Bound states of a waveguide junction with three leads

· · · · · · A · ·
· B · C · · D · ↑
← E F G H I J K L
· · M N O P · · ·
· · · · · ↓ · · ·

The lettered columns are 3, 2, 1, 2, 3, 1, 2 and 3 wide, and the rows, from the top, 2, 1, 2 and 1 high. Each arrow continues its row or column to infinity. With hard walls, bound the eigenvalues λₙ of −∇² below the continuum.

Bounds are rounded outwards (lower ones down, upper ones up). Gaps and binding energies come from the printed numbers.

The leads are 2 and 3 wide, so the continuum's edge is π²/9 = 1.096623. Hersch's method gives each shared border its own number p, and adds p∫ψ² over that border to the energy on one side and −p∫ψ² on the other, which changes nothing in total. Each piece then separates into intervals with these Robin coefficients at their ends (∞ at walls), and λ₁ is at least the lowest piece's level. The table gives each interval's two coefficients and its ground state, with rounded constants and coordinates measured within the piece, and adds up the exact levels, each rounded down.

piece | x ends: ground state | y ends: ground state | level ≥
A | (∞, ∞): sin(πx) | (−2.99, ∞): sinh(2.99(2−y)) | 9.869 − 8.940 = 0.929
B | (∞, ∞): sin(πx/3) | (−1.05, ∞): sinh(0.389(1−y)) | 1.096 − 0.152 = 0.944
C | (∞, ∞): sin(πx) | (−3, ∞): sinh(2.98(1−y)) | 9.869 − 8.909 = 0.960
D | (∞, ∞): sin(πx) | (−2.99, 2.99): exp(−2.99y) | 9.869 − 8.941 = 0.928
E | (1.24, −0.65): sinh(0.641x + 0.57) | (∞, 1.05): sin(1.15y) | −0.412 + 1.332 = 0.920
F | (0.65, −0.53): sinh(0.514x + 1.1) | (0.76, ∞): sin(1.09(2−y)) | −0.265 + 1.187 = 0.922
G | (0.53, −0.32): sin(0.194x + 0.35) | (0.68, 3): sin(0.945(2−y) + 0.31) | 0.037 + 0.892 = 0.929
H | (0.32, −0.23): sinh(0.164x + 0.57) | (0.39, ∞): sin(0.976(2−y)) | −0.027 + 0.951 = 0.924
I | (0.23, 0.99): sin(0.508(3−x) + 0.47) | (0.05, ∞): sin(0.816(2−y)) | 0.257 + 0.665 = 0.922
J | (−0.99, 1.23): sinh(0.953(1−x) + 1.0) | (∞, 2.99): sin(1.36y) | −0.910 + 1.843 = 0.933
K | (−1.23, 0.37): cosh(1.24(2−x) + 0.31) | (∞, ∞): sin(πy/2) | −1.537 + 2.467 = 0.930
L | (−0.37, ∞): sinh(0.194(3−x)) | (∞, 0.41): sin(0.983y) | −0.038 + 0.966 = 0.928
M | (∞, −0.32): sin(0.501x) | (∞, −0.76): sin(0.828y) | 0.251 + 0.686 = 0.937
N | (0.32, −0.21): sin(0.203x + 0.57) | (∞, −0.68): sin(0.949y) | 0.041 + 0.900 = 0.941
O | (0.21, −0.8): cosh(0.835x + 0.26) | (∞, −0.39): sin(1.27y) | −0.697 + 1.622 = 0.925
P | (0.8, ∞): sin(0.788(3−x)) | (0.41, −0.05): cos(0.550y − 0.64) | 0.620 + 0.302 = 0.922

The lead at E, with p = −1.24, has π²/4 − 1.24² ≥ 0.929 and the leads at L and P, with p = −0.41, have π²/9 − 0.41² ≥ 0.928. So λ₁ ≥ 0.920.

Cutting off a lead 1.5 widths down with a Robin wall of coefficient κ leaves a tail that costs at least its threshold minus κ². So λₙ is at least the smaller of that and the cut region's n-th level, which finite elements bound by Lehmann–Goerisch. The same functions, with tails that decay at the rate κ, give upper bounds. Binding is the edge minus the upper bound.

n | widest lead's κ | lower | upper | binding/edge | gap/binding
1 | 0.3245 | 0.991250 | 0.991274 | 9.61% | 0.023%

Neumann cuts at the arrows' tails (Robin ones in narrower leads) leave level 2 at or above 1.346, so exactly one level lies below the edge. The maps give the trial probabilities in percent (uncertified).

n = 1, with 25% in the leads:
 ·  ·  ·  ·  · <1  ·  ·
<1  · <1  ·  · <1  ·  ·
<1  1  2 13 30  1 <1 <1
 · <1  1  4 23  ·  ·  ·